Bound states of a tree with seven attractive vertices and four leads

The wires are BC, BE, CD of length 1; AB, EF, EG, EH, HI, IK, KM of length 2; HJ, IL of length 3. Half-infinite leads start at B, F and I (two of them). A continuous ψ has the energy ∫ψ′² + Σαψ(vertex)², with α = −2 at A, C, I and K; α = −1 at E, F and G; α = 0 at B, D, H and M; α = 1 at J and L. Count the levels λ = −κ² below the continuum, and bound them.

Bounds on λ and κ are rounded outwards (lower ones down, upper ones up), and for the supersolution κ coth κℓ is rounded down and κ/sinh κℓ up. Percentages and factors come from the printed bounds, and are rounded up.

For given vertex values, named after the vertices, the least energy is approached with ψ linear on the wires and nearly constant on the leads:

−3A²/2 + 5B²/2 + D² + 3E²/2 − F²/2 − G²/2 + 4H²/3 − 2I²/3 + 4J²/3 − K² + 4L²/3 + M²/2 − AB − 2BC − 2BE − 2CD − EF − EG − EH − HI − 2HJ/3 − IK − 2IL/3 − KM
= −(3/2)(A + B/3)² + (D − C)² − (C + B)² + (11/3)(B − 3E/11)² − (1/2)(F + E)² − (1/2)(G + E)² + (49/22)(E − 11H/49)² + (4/3)(J − H/4)² + (223/196)(H − 98I/223)² + (4/3)(L − I/4)² − (865/892)(I + 446K/865)² − (642/865)(K + 865M/1284)² + (2149/2568)M².

With six negative squares, there are exactly six negative levels.

Cutting every wire at its midpoint lowers all levels, and forcing ψ = 0 at a vertex's neighbours raises the lowest. Either way, each attractive vertex is left at the centre of a star, whose κ solves one equation.

vertex | cut star | pinned star
A | κ[tanh(κ)] = 2, κ ≤ 2.066 | κ[coth(2κ)] = 2, κ ≥ 1.99
C | κ[2 tanh(κ/2)] = 2, κ ≤ 1.544 | unbound: Σ1/ℓ = 2 ≥ 2
E | κ[tanh(κ/2) + 3 tanh(κ)] = 1, κ ≤ 0.559 | unbound: Σ1/ℓ = 5/2 ≥ 1
F | κ[1 + tanh(κ)] = 1, κ ≤ 0.64 | κ[1 + coth(2κ)] = 1, κ ≥ 0.398
G | κ[tanh(κ)] = 1, κ ≤ 1.2 | κ[coth(2κ)] = 1, κ ≥ 0.957
I | κ[2 + 2 tanh(κ) + tanh(3κ/2)] = 2, κ ≤ 0.546 | κ[2 + 2 coth(2κ) + coth(3κ)] = 2, κ ≥ 0.257
K | κ[2 tanh(κ)] = 2, κ ≤ 1.2 | κ[2 coth(2κ)] = 2, κ ≥ 0.957

So −4.27 ≤ λ₁ ≤ −3.96.

For given vertex values, the least energy plus κ²∫ψ² is a quadratic form. Its matrix Q has the diagonal α + κ×(leads) + Σκ coth κℓ and the off-diagonals −κ/sinh κℓ. At κ = 2.01, (κ coth κℓ, κ/sinh κℓ) is (2.083, 0.549) for ℓ = 1; (2.011, 0.073) for ℓ = 2; (2.010, 0.010) for ℓ = 3. Rounded down and applied to (20, 1, 1, 1, 1, 1, 1, 1, 1, 1, 1, 1, 1), Q gives

A: 0.011×20 − 0.073×1 = 0.147
B: 8.187×1 − 0.073×20 − 0.549×(1 + 1) = 5.629
C: 2.166×1 − 0.549×(1 + 1) = 1.068
D: 2.083×1 − 0.549×1 = 1.534
E: 7.116×1 − 0.549×1 − 0.073×(1 + 1 + 1) = 6.348
F: 3.021×1 − 0.073×1 = 2.948
G: 1.011×1 − 0.073×1 = 0.938
H: 6.032×1 − 0.073×(1 + 1) − 0.010×1 = 5.876
I: 8.052×1 − 0.073×(1 + 1) − 0.010×1 = 7.896
J: 3.010×1 − 0.010×1 = 3
K: 2.022×1 − 0.073×(1 + 1) = 1.876
L: 3.010×1 − 0.010×1 = 3
M: 2.011×1 − 0.073×1 = 1.938

Such a positive vector with no negative row (a supersolution) makes Q positive semidefinite, so λ₁ ≥ −4.0401. In general Q has one negative pivot for each level below −κ². Take the pivots from A to M.

At κ = 2 they are 0.0013, 4.15, 2.08, 1.93, 7.00, 3.00, 1.00, 6.00, 8.00, 3.00, 2.00, 3.00, 2.00, and at 1.999 the negative one is B's −7.4, so −4.0000 ≤ λ₁ ≤ −3.9960.
At κ = 1.044 they are −0.923, 4.87, 0.534, 0.022, 1.03, 1.05, 0.0051, 2.13, 3.26, 2.04, 0.132, 2.05, 0.553, and at 1.043 the negative ones are A's −0.92 and G's −0.20, so −1.0900 ≤ λ₂ ≤ −1.0878.
At κ = 1.012 they are −0.952, 4.78, 0.490, −0.147, 3.73, 1.04, 0.028, 3.08, 3.11, 2.01, 0.072, 2.01, 0.020, and at 1.011 the negative ones are A's −0.95, D's −0.15 and M's −0.010, so −1.0242 ≤ λ₃ ≤ −1.0221.
At κ = 0.985 they are −0.976, 4.70, 0.453, −0.309, 3.45, 0.986, 0.00077, 2.31, 2.97, 1.99, 0.022, 1.98, −2.59, and at 0.984 the negative ones are A's −0.98, D's −0.32, G's −0.00021 and M's −2.9, so −0.9703 ≤ λ₄ ≤ −0.9682.
At κ = 0.457 they are −1.37, 3.37, −0.140, 7.74, 1.76, −0.019, 0.137, 0.429, 0.254, 1.13, −1.65, 1.39, 0.734, and at 0.456 the negative ones are A's −1.4, C's −0.14, F's −0.021, H's −0.17 and K's −0.85, so −0.20885 ≤ λ₅ ≤ −0.20793.
At κ = 0.276 they are −1.45, 3.03, −0.271, 4.62, 1.44, −0.331, −0.533, 1.44, −0.10, 1.44, 1.21, 0.790, 0.023, and at 0.275 the negative ones are A's −1.5, C's −0.27, F's −0.33, G's −0.53, I's −0.10 and M's −0.014, so −0.07618 ≤ λ₆ ≤ −0.07562.

Against those upper bounds, κ² of the deepest cut stars overstates the binding energies by at most 6.9%, a factor of 2.2, 41%, 49%, 97% and a factor of 4.2, and the supersolution, with κ set just above the numerical ground state's, overstates the first by at most 1.2%.